Random isotopes in a harmonic zigzag chain: the zero-point energy

Atoms of mass 1 on the infinite zigzag chain (short bonds join i to i + 1, and long bonds i to i + 2) have one displacement x each. A site has 2 short bonds and 2 long bonds. A bond costs ½K(x_i − x_j)², with K = 10 (short) and 1 (long), and each site has a tether 10x². Independently, with probability 2/3, each atom has its mass multiplied by 4.
Bound the quantum ground-state energy per atom, e, with ħ = 1.

Bounds and ranges, including those in percent, are rounded outwards (lower ends down, upper ends up). Gaps and other percentages come from the printed bounds.

Let ξ = 1 or 1/4 be the factor on an atom's inverse mass, so that ξ_k = ⟨ξᵏ⟩ = 1/2, 3/8, 11/32, 43/128. With D the force-constant matrix in mass-weighted coordinates, e = ½ tr √D per atom. This is 3.189159 to 3.189160 if every ξ = 1, and 1.594579 to 1.594580 if every ξ = 1/4. It is jointly concave in the ξ's and, as a trace norm, jointly convex in their square roots. By Jensen's inequality, the uniform crystal with ξ = 1/2 gives e ≤ 2.256, and that with ξ = 4/9 = ⟨√ξ⟩² gives e ≥ 2.126. The latter is also the energy of two pure domains, up to rounding.

At most μ₀ = 1 mode per atom can have ω > 0. The moments μ_k = tr Dᵏ per atom are sums over closed walks on the atoms. Staying has the weight 42/m, and stepping along a bond −K/m. Using one atom j times brings a factor ξ_j:
μ₁ = 42ξ₁ = 21
μ₂ = 1764ξ₂ + 202ξ₁² = 712
μ₃ = 74088ξ₃ + 25452ξ₁ξ₂ − 600ξ₁³ = 30165
μ₄ = 3111696ξ₄ + 1425312ξ₁ξ₃ + 732658ξ₂² − 59196ξ₁²ξ₂ + 800ξ₁⁴ = 44410921/32

Now 2e sums ω over the modes, and μ_k sums ω²ᵏ. By Hölder's inequality, e ≤ ½√(μ₀μ₁) ≤ 2.2913 and e ≥ ½√(μ₁³/μ₂) ≥ 1.8032. Polynomials that are nonnegative for ω ≥ 0 and have no odd power beyond ω, summed over the modes, do better:
(ω − 3)²(ω − 7)²(ω² + 20ω + 121) = ω⁶ − 137ω⁴ + 9223ω² − 42000ω + 53361 ≥ 0, so 84000e ≤ 53361μ₀ + 9223μ₁ − 137μ₂ + μ₃, or e ≤ 2.1389.
ω(ω − 4)²(ω − 7)²(149ω³ + 3278ω² + 25589ω + 74536) = 149ω⁸ − 20154ω⁶ + 987029ω⁴ − 25852400ω² + 58436224ω ≥ 0, so 116872448e ≥ 25852400μ₁ − 987029μ₂ + 20154μ₃ − 149μ₄, or e ≥ 2.0645.

Such polynomials with n double roots need the moments up to μ_2n, and the best roots are Gauss nodes. The moments are exact, from an expansion in the fluctuations of ξ with the listed number of terms.
n | μ_2n/μ_(2n−1) | terms | e ≥ | e ≤ | gap/upper bound | seconds from n − 1 to n
2 | 46.0 | 304 | 2.072 | 2.138 | 3.1% | 0.002
3 | 48.8 | 1370 | 2.1147 | 2.1302 | 0.73% | 0.003
4 | 50.5 | 5232 | 2.1238 | 2.1285 | 0.22% | 0.006
5 | 51.7 | 18238 | 2.12723 | 2.12814 | 0.043% | 0.02
6 | 52.7 | 60710 | 2.127851 | 2.128097 | 0.012% | 0.1
8 | 54.1 | 617022 | 2.128063 | 2.128080 | 0.00080% | 1
9 | 54.6 | 1917482 | 2.128075 | 2.128080 | 0.00023% | 4
In all, 2.128075 ≤ e ≤ 2.128080.

The random mixture lies 0.092% to 0.093% above two pure domains, so zero-point motion strictly favours demixing. At other probabilities, with n = 8:
probability | μ₁ | μ₂ | e ≥ | e ≤ | excess over domains
0.1 | 38.85 | 1771.5 | 3.030510 | 3.030514 | 0.026% to 0.027%
0.25 | 34.125 | 1483.9 | 2.792190 | 2.792199 | 0.060% to 0.061%
0.5 | 26.25 | 1016.0 | 2.394080 | 2.394100 | 0.092% to 0.094%
0.75 | 18.375 | 562.35 | 1.994872 | 1.994886 | 0.082% to 0.084%
0.9 | 13.65 | 296.96125 | 1.754823 | 1.754832 | 0.044% to 0.046%